Choosing moments to bound the energy of an eight-site piece of the triangular lattice in the extended Hubbard model

The sites, with one orbital each, lie on a triangular grid:

 1   2   3   4
       5       6
         7   8

The nine nearest-neighbour bonds are 1–2–3–4, 7–8, 2–5, 3–5, 4–6, 5–7 and 6–8. The Hamiltonian is H = −t Σ hᵢⱼ + U Σ nᵢ↑nᵢ↓ + V Σ (nᵢ − 1)(nⱼ − 1), where hᵢⱼ = Σσ (c†ᵢσ cⱼσ + h.c.) hops along a bond. Here t = 1, U = 8 and V = 2 on the bonds, so energies are in units of t.

E₀ is the lowest energy of this finite lattice model with four electrons. Which of 11 families of constraints raise a lower bound on it most?

Bounds are rounded outwards (lower ones down, upper ones up), and in the table of candidates, shares between 1.5% and 2% are rounded down. Unless stated otherwise, gaps and percentages come from the printed numbers.

The one-electron levels are −2.499, −1.496, −1, −0.425, 0.757, 1, 1.662 and 2, so four free electrons close a shell below a gap of 0.496, at a total of −7.99. With the interaction, the best determinant found, with Sᶻ = 1, gives E₀ ≤ −3.550, and a Lanczos vector of spin 1 over 784 determinants gives E₀ ≤ −4.315. Their difference, 0.765, serves as the correlation energy.

A ground state makes the matrix ⟨A†B⟩ positive semidefinite for A, B in any list of operators, and has ⟨A†(Σnᵢ − 4)⟩ = 0, so the least ⟨H⟩ under these conditions is a lower bound. The first list has 1, cᵢσ, nᵢ, nᵢ↑nᵢ↓, cᵢ↑cᵢ↓, the spins Sᵢ and their adjoints. Averaging over spin rotations and the symmetry (3↔5, 4↔7, 6↔8) leaves 119 unknown moments, and the bound is −7.700. No state has the optimal moments found. They make site 2 empty, single and double with probabilities p₀ = 0.173, p₁ = 0.827 and p₂ = 0.000, for which Cauchy–Schwarz limits √(⟨h₁₂⟩² + ⟨h₂₃⟩² + ⟨h₂₅⟩²) to √(8p₁)(√p₀ + √p₂) = 1.07, yet they have √(0.560² + 1.228² + 1.228²) = 1.82.

At site 2 the equations of motion are
  [c₂↑, H] = −c₁↑ − c₃↑ − c₅↑ + 8n₂↓c₂↑ + φc₂↑,
  [n₂↓c₂↑, H] = 8n₂↓c₂↑ + φn₂↓c₂↑ − (n₂↓c₁↑ − S⁻₂c₁↓ + c†₁↓c₂↑c₂↓) − (n₂↓c₃↑ − S⁻₂c₃↓ + c†₃↓c₂↑c₂↓) − (n₂↓c₅↑ − S⁻₂c₅↓ + c†₅↓c₂↑c₂↓),
where φ = 2(n₁ − 1) + 2(n₃ − 1) + 2(n₅ − 1) is the potential of the other sites.
They suggest some of these 11 candidates, each taken together with adjoints, spin-rotated images and i ↔ j:
- Hubbard operators: nᵢ↓cᵢ↑ on the 8 sites
- bond hops: c†ᵢσ cⱼσ′ on the 9 bonds
- bond pairs: cᵢσ cⱼσ′ on the 9 bonds
- spin-dressed electrons: Sᶻᵢcⱼ↑ + S⁻ᵢcⱼ↓ on the 9 bonds
- charge-dressed electrons: nᵢcⱼ↑ on the 9 bonds
- pair-dressed holes: c†ⱼ↓cᵢ↑cᵢ↓ on the 9 bonds
- spin twists: Sᵢ×Sⱼ on the 9 bonds
- assisted hops: Σσ (nᵢ,−σ − ½)c†ᵢσ cⱼσ on the 9 bonds
- distant spin dressings: Sᶻᵢcₖ↑ + S⁻ᵢcₖ↓ on the 10 pairs i, k two bonds apart
- three-site operators: the spin-½ parts of c†cc, one factor per site, on the 11 connected triples
- three-site density matrices: ρ ⪰ 0 on the 11 connected triples

Each round tries every candidate left. The table gives the share of the remaining gap that it closes, and the best is kept. A row ends when its family is kept. We stop after six rounds. Figures for sets whose bounds aren't printed use unrounded values.

candidate | round 1 | round 2 | round 3 | round 4 | round 5 | round 6
Hubbard operators | 24% | 5% | 5% | 8% | 14% | 14%
bond hops | 70%
bond pairs | 39% | 10% | 0.1% | 0.2% | 2% | 1%
spin-dressed electrons | <0.1% | 13% | 9% | 15% | 24%
charge-dressed electrons | 34% | 5% | 4% | 6% | 16% | 20%
pair-dressed holes | 21% | 7% | 2% | 3% | 15% | 13%
spin twists | 0.2% | 1% | 1.9% | 3% | 0.2% | 0.2%
assisted hops | 46% | 41% | 25%
distant spin dressings | 0% | 0.3% | 0.2% | 1% | 7% | 8%
three-site operators | 1% | 18% | 22% | 23%
three-site density matrices | 68% | 49%

round | added | moments | largest block | seconds for the kept set | E₀ ≥ | gap/correlation energy
1 | bond hops | 285 | 20 | 0.1 | −5.343 | 134%
2 | three-site density matrices | 635 | 20 | 0.5 | −4.842 | 69%
3 | assisted hops | 885 | 40 | 1 | −4.709 | 52%
4 | three-site operators | 1621 | 40 | 3.8 | −4.620 | 40%
5 | spin-dressed electrons | 2016 | 48 | 7.3 | −4.548 | 30%
6 | charge-dressed electrons | 2412 | 58 | 13 | −4.502 | 24%

The three-site operators work together with the bond hops: they raise the bound by 0.047 in round 1, but by 0.182 in round 2. Once the bond hops are in, the gain from three-site density matrices falls from 2.291 to 0.501. Leaving one family out of the final set multiplies its gap by 1.36 (bond hops), 1.23 (three-site density matrices), 1.34 (assisted hops), 1.54 (three-site operators), 1.37 (spin-dressed electrons) and 1.25 (charge-dressed electrons).

Here are some uncertified moments of the optima found, beside the symmetry-averaged trial state's. Some spin correlations are left out.

moment | round 1 | round 2 | round 6 | trial state
⟨n₁⟩ | 0.121 | 0.103 | 0.103 | 0.084
⟨n₂⟩ | 0.719 | 0.739 | 0.761 | 0.770
⟨n₃⟩ | 0.573 | 0.574 | 0.570 | 0.574
⟨n₄⟩ | 0.468 | 0.472 | 0.476 | 0.494
⟨n₆⟩ | 0.539 | 0.533 | 0.523 | 0.504
⟨n₁↑n₁↓⟩ | 0.00009 | 0.00007 | 0.00008 | 0.0001
⟨n₂↑n₂↓⟩ | 0.018 | 0.033 | 0.036 | 0.041
⟨n₃↑n₃↓⟩ | 0.014 | 0.022 | 0.021 | 0.025
⟨n₄↑n₄↓⟩ | 0.004 | 0.004 | 0.002 | 0.002
⟨n₆↑n₆↓⟩ | 0.008 | 0.009 | 0.006 | 0.0003
⟨h₁₂⟩ | 0.545 | 0.518 | 0.533 | 0.502
⟨h₂₃⟩ | 0.947 | 0.973 | 0.943 | 1.011
⟨h₃₄⟩ | 0.681 | 0.658 | 0.560 | 0.537
⟨h₃₅⟩ | 0.860 | 0.844 | 0.872 | 0.853
⟨h₄₆⟩ | 0.801 | 0.824 | 0.781 | 0.753
⟨h₆₈⟩ | 0.835 | 0.776 | 0.660 | 0.505
⟨S₁·S₂⟩ | – | −0.007 | −0.008 | −0.009
⟨S₂·S₃⟩ | – | −0.220 | −0.210 | −0.235
⟨S₃·S₄⟩ | – | −0.046 | −0.027 | −0.017
⟨S₃·S₅⟩ | – | −0.094 | −0.103 | −0.082
⟨S₄·S₆⟩ | – | −0.055 | −0.021 | 0.007
⟨S₆·S₈⟩ | – | −0.108 | −0.070 | 0.031

With the multipliers checked in interval arithmetic, the families kept give −4.502 ≤ E₀ ≤ −4.315. For other values of V, here is the bracket with the first list and Hubbard operators, and the share of it that one more family closes.

V | 0 | 1 | 4 | 8
E₀ ≤ | −6.199 | −5.116 | −3.327 | −3.483
E₀ ≥ | −7.144 | −6.965 | −7.266 | −16.402
bond hops | 28% | 55% | 70% | 16%
bond pairs | 0% | 28% | 27% | 73%
spin-dressed electrons | 62% | 35% | 7% | 4%
charge-dressed electrons | 42% | 59% | 68% | 91%
pair-dressed holes | 7% | 6% | 0.3% | 1%
spin twists | 0% | 1% | 0% | 0%
assisted hops | 47% | 60% | 11% | 2%
distant spin dressings | 15% | 9% | 1% | 0.2%
three-site operators | 31% | 14% | 1% | 1%
three-site density matrices | 50% | 63% | 71% | 92%